CF₃ torsion in trifluoroacetaldehyde: the A–E splitting

The CF₃ group of trifluoroacetaldehyde (SMILES O=CC(F)(F)F) turns about its C–C bond. In cm⁻¹, on 2π-periodic functions,

H = −1.94 d²/dφ² + V, V = 331(1 − cos 3φ)/2 − 3(1 − cos 6φ)/2.

V was fitted to MP2/def2-TZVPP energies along a relaxed scan, and F = 1.94 comes from the reduced moment of inertia; the rounded numbers define H.

H mixes the waves exp(imφ) only within a class of m modulo 3. Let E_A and E_E be the lowest levels for m ≡ 0 and m ≡ 1, and bound δ = E_E − E_A. All claims are about this model, not about experiment.

Bounds, including derived ones, are rounded outwards (lower ones down, upper ones up). Widths, ratios and the difference of two Ritz values come from the printed numbers.

With c = cos 3φ, V = 162.5 − 165.5c + 3c² ≥ 0. The positive function exp(bc) has local energy Hψ/ψ = V + 17.46(bc − b²(1 − c²)). At b = 2 that is 92.66 − 130.58c + 72.84c², least at c = 0.896, so by Barta's inequality both levels are at least 34.13.

In plane waves the diagonal is 1.94m² + 164, and m is coupled to m ± 3 by −82.75 and to m ± 6 by 0.75. For E_E keep the 5 waves m = −5, −2, 1, 4, 7, whose diagonal entries are 212.5, 171.76, 165.94, 195.04, 259.06. The lowest eigenvector of this block is about (0.267, 0.564, 0.640, 0.420, 0.156), and gives E_E ≤ 39.3.

Since V ≥ 0 and E_E ≤ 39.3, on the omitted waves H − E_E is at least the diagonal matrix 1.94m² − 39.3, which is 84.86 at m = −8, 154.7 at m = 10, 195.44 at m = −11 and 288.56 at m = 13, and larger beyond. Eliminating them (a Schur complement) therefore takes at most Σₘ H_am H_mb/(1.94m² − 39.3) from the block, as a matrix in a and b. The corners lose 82.75²/84.86 + 0.75²/195.44 = 80.695 at m = −5 and 82.75²/154.7 + 0.75²/288.56 = 44.265 at m = 7; the off-diagonal entries beside them lose −0.731 and −0.401, and the diagonal loses 0.00663 at m = −2 and 0.00364 at m = 4. With 28.4 subtracted from its diagonal, the lowered block has the positive pivots 103.4, 78.30, 51.33, 35.76, 2.2. So E_E ≥ 28.4.

Keeping more waves of least |m| in each class gives (fewer than 3 do not bound δ, and are left out):

waves | E_A | E_E | δ | width/final δ | time
3 | [−331, 56] | ≤ 57.2 | no bound | – | 7 ms
5 | [32.27, 38.68] | [28.4, 39.3] | [−11, 8] | 900000 | 20 ms
7 | [36.19, 36.46] | [36.10, 36.54] | [−0.36, 0.35] | 34000 | 30 ms
9 | [36.3024, 36.3087] | [36.300, 36.313] | [−0.009, 0.011] | 950 | 50 ms
11 | [36.304232, 36.304316] | [36.30422, 36.30443] | [−0.00010, 0.00020] | 14 | 80 ms
13 | [36.30425040, 36.30425102] | [36.3042712, 36.3042730] | [2.01×10⁻⁵, 2.26×10⁻⁵] | 0.12 | 100 ms
15 | [36.3042505057, 36.3042505083] | [36.3042715133, 36.3042715220] | [2.1005×10⁻⁵, 2.1017×10⁻⁵] | 0.00057 | 100 ms
17 | [36.30425050604, 36.30425050605] | [36.30427151452, 36.30427151456] | [2.100847×10⁻⁵, 2.100852×10⁻⁵] | 2.4×10⁻⁶ | 200 ms

With 3 waves the omitted floor, 48.5 at |m| = 5, is not above the rounded upper bound 57.2, so E_E has no Schur bound. Barta's bound misses E_A by 2.2, or 100000 times δ, and the Schur bound overtakes it with 7 waves. The two levels' brackets separate with 13 waves. The difference of two Ritz values is no bound: with 11 waves it is 0.00011. For trifluoroacetaldehyde the splitting is 629.81 to 629.82 kHz, 1.08×10⁻⁵ of the free rotor's value 1.94 cm⁻¹.

Changing one thing at a time:

change | waves | E_A | δ | lower end/2.100847×10⁻⁵
cos 6φ term dropped | 17 | [36.885, 36.886] | [1.96592×10⁻⁵, 1.96594×10⁻⁵] | 0.936
coefficient 331 lowered to 280 | 15 | [33.208, 33.209] | [7.481×10⁻⁵, 7.482×10⁻⁵] | 3.56
coefficient 331 raised to 380 | 17 | [39.055, 39.056] | [6.721×10⁻⁶, 6.722×10⁻⁶] | 0.320

Without the term in cos 6φ H is Mathieu's operator with q = 331/17.46 ≈ 18.9576. The deep-well formula 104.76·√(2/π)·q^(3/4)·exp(−4√q) gives 2.074×10⁻⁵, which is 1.05 times the certified 1.96592×10⁻⁵.

Gaps and ratios use the printed bounds unless stated. Intermediate decimals and uncertified values are each rounded from full precision. The final splitting is the row with 17 waves.